H₂⁺ at a bond length of 1 in a spheroidal cavity: finding a lower bound with a short, complete proof

An electron moves around two fixed nuclei on the z axis: A, of charge 1, at z = −0.5, and B, of charge 1, at z = 0.5. Its distances are a from A and b from B. A hard wall confines it to a + b ≤ 1.5. E is the ground-state energy. In atomic units, without the constant Coulomb energy between A and B,
  H = −∇²/2 + V, with V = −1/a − 1/b.
A large variational calculation gives E ≈ 9.1008 (computed). The task is to prove a lower bound without a basis set, and to find an upper bound.

The configurations are |a − b| ≤ 1 ≤ a + b ≤ 1.5. Let c = (a² + b² − 1)/(2ab), the cosine of the angle between the directions to A and B. The lowest state is unique and has no nodes, so it is a function of a and b that is symmetric in a and b. With Δ = ∇²,
  |∇a|² = 1, |∇b|² = 1, ∇a·∇b = c, Δa = 2/a, Δb = 2/b.

The local energy of φ = exp(−S) is
  W = Hφ/φ = V + ΔS/2 − |∇S|²/2.
For any state ψ of this form, integration by parts gives ⟨ψ|H − W|ψ⟩ = ∫|∇ψ − ψ∇φ/φ|²/2 ≥ 0, so E ≥ inf W (Barta's inequality). Here S must be finite inside the region. It may have cusps, but no kink across a surface, which would add a delta function to W. To be checked by hand, the proof must be short, so allow at most 35 terms in the numerator of W minus a constant, as one fraction in a and b. Limits are for ε → 0⁺. Proved bounds are rounded outwards.

A beam search adds simple terms to S one at a time, within that limit, with constants sized from the variational calculation. At each step it keeps up to three forms of S, judged by their gap to the computed E and the length of the numerator, and in all it tries about 6. The steps below retrace the winning form, and show in hindsight that all but the last fall short of the final bound. Each new term is compared with others that are picked afterwards, from those that do clearly worse, or from the best few of those that are too long for the search.

Start with S = α(a + b) + β ln(1.5 − a − b), for which
  W = (α − 1)/a + (α − 1)/b − β/(a(1.5 − a − b)) − β/(b(1.5 − a − b)) − β/(1.5 − a − b)² − βc/(1.5 − a − b)² − (α − β/(1.5 − a − b))² − c(α − β/(1.5 − a − b))².
A search over simple configurations finds a few that bound inf W from above.
  At a = 0.65, b = 0.65 (in the midplane), W is W₁ = −138α²/169 + 1380αβ/169 − 3450β²/169 + 40α/13 − 6050β/169 − 40/13.
  At a = 0.5, b = 0.5 (between A and B, in the midplane), W is W₂ = 4α − 8β − 4.
So inf W ≤ 338W₁/913 + 575W₂/913 = −276α²/913 + 2760αβ/913 − 6900β²/913 + 3340α/913 − 16700β/913 − 3340/913, which is concave. Whatever the coefficients, that is at most 7.5.

Some candidates for a term γf, with all the coefficients optimized (computed):
  f | terms in the numerator | best γ | inf W
  a²/(1 + a) + b²/(1 + b) | 71 | 3.0 | 8.22
  a² + b² | 26 | 1.2 | 8.79
  (a − b)² | 28 | 0.57 | 8.34
  ab/(a + b) | 37 | −2.3 | 8.15
  ln(a + b) | 28 | −0.91 | 7.00
The winning form has f = a² + b², for which Δf = 12, so that S = α(a + b) + β ln(1.5 − a − b) + γ(a² + b²) and
  W = (α − 1)/a + (α − 1)/b + 6γ − β/(a(1.5 − a − b)) − β/(b(1.5 − a − b)) − β/(1.5 − a − b)² − βc/(1.5 − a − b)² − (α + 2γa − β/(1.5 − a − b))²/2 − (α + 2γb − β/(1.5 − a − b))²/2 − c(α + 2γa − β/(1.5 − a − b))(α + 2γb − β/(1.5 − a − b)).
A search over simple configurations finds a few that bound inf W from above.
  At a = 0.5, b = 0.5 (between A and B, in the midplane), W is W₁ = 4α − 8β + 6γ − 4.
  At a = 0.75, b = 0.25 (between A and B, on the side of B), W is W₂ = −γ²/2 + 16α/3 − 32β/3 + 6γ − 16/3.
  At a = 0.7, b = 0.6 (on the side of B), W is W₃ = −23α²/28 + 115αβ/14 − 299αγ/140 − 575β²/28 + 299βγ/28 − 7γ²/5 + 65α/21 − 3025β/84 + 6γ − 65/21.
So inf W ≤ W₁/6 + 2539W₂/6138 + 1288W₃/3069 = −1058α²/3069 + 10580αβ/3069 − 13754αγ/15345 − 26450β²/3069 + 13754βγ/3069 − 16253γ²/20460 + 38410α/9207 − 192050β/9207 + 6γ − 38410/9207, which is concave. Whatever the coefficients, that is at most 8.85.

Some candidates for a term δf, with all the coefficients optimized (computed):
  f | terms in the numerator | best δ | inf W
  (a − b)² | 28 | 0.11 | 8.89
  (a − b)⁴ | 66 | 0.071 | 8.93
The winning form has f = (a − b)², for which Δf = 12 − 4a/b − 4b/a − 4c, so that S = α(a + b) + β ln(1.5 − a − b) + γ(a² + b²) + δ(a − b)².
The optimum has α ≈ −0.322, β ≈ −1.00, γ ≈ 0.974 and δ ≈ 0.112. To leave room to round the coefficients, aim for E ≥ 8.86.

Round the coefficients to fractions one at a time, optimizing the rest again. Repeat with larger denominators, and keep the shortest proof found. With S = −7(a + b)/20 − ln(1.5 − a − b) + a² + b² + (a − b)²/10,
  ∂S/∂a = −7/20 + (a − b)/5 + 2a + 1/(1.5 − a − b) = (19 + 146a + 2b − 88a² − 80ab + 8b²)/(20(3 − 2a − 2b))
  ∂S/∂b = −7/20 − (a − b)/5 + 2b + 1/(1.5 − a − b) = (19 + 2a + 146b + 8a² − 80ab − 88b²)/(20(3 − 2a − 2b))
  ΔS = −7/(10a) + 2(a − b)/(5a) − 7/(10b) − 2(a − b)/(5b) + 2(31 − c)/5 + 2/(a(1.5 − a − b)) + 2/(b(1.5 − a − b)) + 2(1 + c)/(1.5 − a − b)²
Multiply W − 8.86 by D = 800ab(3 − 2a − 2b)², which is positive, one part at a time:
  D(V − 8.86) = −7200a − 7200b + 9600a² − 44592ab + 9600b² − 3200a³ + 75456a²b + 75456ab² − 3200b³ − 28352a³b − 56704a²b² − 28352ab³
  DΔS/2 = −880 + 1320a + 1320b − 80a² + 51680ab − 80b² + 1760a³ − 63840a²b − 63840ab² + 1760b³ − 960a⁴ + 19200a³b + 40320a²b² + 19200ab³ − 960b⁴
  D|∇S|²/2 = ab(19 + 146a + 2b − 88a² − 80ab + 8b²)² − (1 − a² − b²)(19 + 146a + 2b − 88a² − 80ab + 8b²)(19 + 2a + 146b + 8a² − 80ab − 88b²) + ab(19 + 2a + 146b + 8a² − 80ab − 88b²)²
    = −361 − 2812a − 2812b + 1589a² − 17558ab + 1589b² + 1820a³ + 33108a²b + 33108ab² + 1820b³ − 524a⁴ + 30160a³b − 21576a²b² + 30160ab³ − 524b⁴ + 992a⁵ − 50336a⁴b − 45376a³b² − 45376a²b³ − 50336ab⁴ + 992b⁵ − 704a⁶ + 14208a⁵b + 26304a⁴b² + 22784a³b³ + 26304a²b⁴ + 14208ab⁵ − 704b⁶
  N = D(W − 8.86) = −519 − 3068a − 3068b + 7931a² + 24646ab + 7931b² − 3260a³ − 21492a²b − 21492ab² − 3260b³ − 436a⁴ − 39312a³b + 5192a²b² − 39312ab³ − 436b⁴ − 992a⁵ + 50336a⁴b + 45376a³b² + 45376a²b³ + 50336ab⁴ − 992b⁵ + 704a⁶ − 14208a⁵b − 26304a⁴b² − 22784a³b³ − 26304a²b⁴ − 14208ab⁵ + 704b⁶
Using the symmetry, put a = 3/4 + v/2 − w/4 and b = 3/4 − v/2 − w/4, with 0 ≤ v ≤ 1 and 0 ≤ w ≤ 1. Then
  4N = wN₁
  N₁ = 400 − 2113w + 4426w² − 976v²w − 3561w³ + 1060w⁴ + 2304v⁴w − 100w⁵
    Its terms come closest to cancelling near v² = 0.21, w = 1, so try simple squares, including some that are small there, and choose among them by linear programming:
    = 7(1 − 2w)²(1 − w)²(35 + w²) + 152(1 − 2w)²(1 − w) + 34w(1 − 4v²)² + 352w(1 − 5v²)²/5 + w(1 − w³)(11 + 16w + 28w²) + 3 + 8w/5 + 2w² + w³
In the final forms, every term is a product of squares and of factors that are nonnegative in the allowed ranges, so W ≥ 8.86 everywhere, and E ≥ 8.86.

For an upper bound, try ψ = P, with P equal to (1.5 − a − b) times a polynomial. With the parameters optimized (computed), a constant polynomial gives 10.088. Add up to three more terms, one at a time, for as long as each closes at least 5% of the gap to the computed E and leaves the working short.
For the first of them, eight candidates are tried. The best, a³ + b³, would give 9.182, but no short working is found with it, so it is not kept.

Take S = 0 and P = 3/2 − a − b. By the variational principle E ≤ ⟨WP² + |∇P|²/2⟩/⟨P²⟩, where ⟨X⟩ is the mean of X over the allowed region. Here
  W = V + ΔS/2 − |∇S|²/2 = −1/a − 1/b
  P² = 9/4 − 3a − 3b + a² + 2ab + b²
  |∇P|²/2 = 1 + c
Put a = 0.5(λ + μ) and b = 0.5(λ − μ). The volume element is proportional to λ² − μ², with μ from −1 to 1 and λ from 1 to 1.5. Every integrand is then a polynomial. This gives ⟨1/a⟩ = 2, ⟨1/b⟩ = 2, ⟨a/b⟩ = 23/15, ⟨b/a⟩ = 23/15, ⟨a²/b⟩ = 21/16, ⟨a⟩ = 31/48, ⟨b²/a⟩ = 21/16, ⟨b⟩ = 31/48, ⟨c⟩ = −1/15, ⟨a²⟩ = 39/80, ⟨ab⟩ ≈ 0.3564 and ⟨b²⟩ = 39/80.
With the exact means, ⟨P²⟩ = 113/1800 and ⟨WP² + |∇P|²/2⟩ = 19/30, which proves E ≤ 10.089.

Together, 8.86 ≤ E ≤ 10.089, a window of 1.229.